Dicke model of 4 qubits with a diamagnetic term and a direct dipole coupling

N = 4 qubits with Pauli matrices X, Y, Z couple to an untruncated mode through q = a + a† and y = ΣXᵢ/√N. In units of a's quantum,
H = a†a + 0.25ΣZᵢ + 0.25q² + 0.3qy + 0.25y².
Enclose the ground energy E over all spin sectors, and ⟨q²⟩.

Bounds and percentage ranges are rounded outwards (lower ends down, upper ends up), and product states' energies are rounded up. Gaps and percentage errors come from the printed numbers.

With |A|² = A†A, a†a = |a − a†|²/4 + q²/4 − 1/2, so the commuting coordinates x = (q, y) have the potential xᵀKx/4, with K = [2, 0.6; 0.6, 1]. The qubits' splitting is Δ = 0.5. If their total spin were an oscillator (Holstein–Primakoff), the squared frequencies would be the eigenvalues of diag(1, 0.5)(K + diag(0, 0.5)), so z² − 2.75z + 1.32 = 0 and z ≈ 0.620, 2.13. The unrounded roots estimate E as (Σ√z − 1.5)/2 − 1 ≈ −0.6266. A product state with ⟨X⟩ = 0, and each mode in its best Gaussian state, gives E ≤ −0.5428. Ritz's method on 405 permutation-symmetric states about it gives E ≤ −0.6222, a gain of C ≈ 0.0794.

From below, subtract |A|²/4 for one operator A on each mode and each qubit, as if the ground state were a Gaussian in x.
For a: A = (a − a†) + 1.4q + 0.28y. Its commutator leaves (1.4 − 1)/2 = 0.2.
For a qubit: A = −icY + 0.59(X − y/√4) + (0.19q + 1.12y)/√4. Its own X has the weight 0.59 + (1.12 − 0.59)/4 = 0.7225, so c = 0.5/0.7225 ≈ 0.69204 makes the commutator supply 0.25Z. In the sum over the group, Σ(X − y/√N)² = N − y² and its cross terms cancel, so the group costs 4(c² + 0.59²)/4 ≤ 0.8271.
Let W's rows be the linear forms in x that end each A. What is left of K is
K + diag(0, 0.59²) − WᵀW = [0.0039, −0.0048; −0.0048, 0.0153].
That is positive semidefinite, with the nonzero pivots 0.0039, 0.0094, so E ≥ 0.2 − 0.8271 = −0.6271.

With more digits, and with parts of W left out:
restriction | lower bound | gap/C | time
no x in the mode's A (adiabatic) | −1.314 | 8.7 | 10 ms
W diagonal | −0.821 | 2.5 | 10 ms
no q in the qubits' A | −0.634 | 0.15 | 10 ms
no y in the mode's A | −0.656 | 0.43 | 10 ms
no restriction | −0.6237 | 0.019 | 10 ms
The oscillator estimate is too low by 3.6% to 5.6% of C.

Re-optimized squares give H + 0.05q² ≥ −0.5878 and H − 0.05q² ≥ −0.6617. Subtracting E ≤ −0.6222 and dividing shows 0.688 ≤ ⟨q²⟩ ≤ 0.79 in the ground state, where a's vacuum has 1.

With one thing changed, and C taken afresh in each row:
change | product state's energy (⟨X⟩ = 0) | oscillator estimate | E | gap/C
mode–qubit couplings × 0.25 | −0.5428 | −0.6109 | [−0.6073, −0.6057] | 0.025
× 0.5 | −0.5428 | −0.6139 | [−0.6105, −0.6089] | 0.024
× 0.75 | −0.5428 | −0.6191 | [−0.6159, −0.6144] | 0.021
× 1.5 | −0.5428 | −0.6497 | [−0.6479, −0.6464] | 0.014
× 2 | −0.5428 | −0.6874 | [−0.6878, −0.6863] | 0.010
each N × 4 | −3.54289 | −3.62663 | [−3.62596, −3.62559] | 0.0045
each N × 20 | −19.542893 | −19.626632 | [−19.626500, −19.626428] | 8.6e-4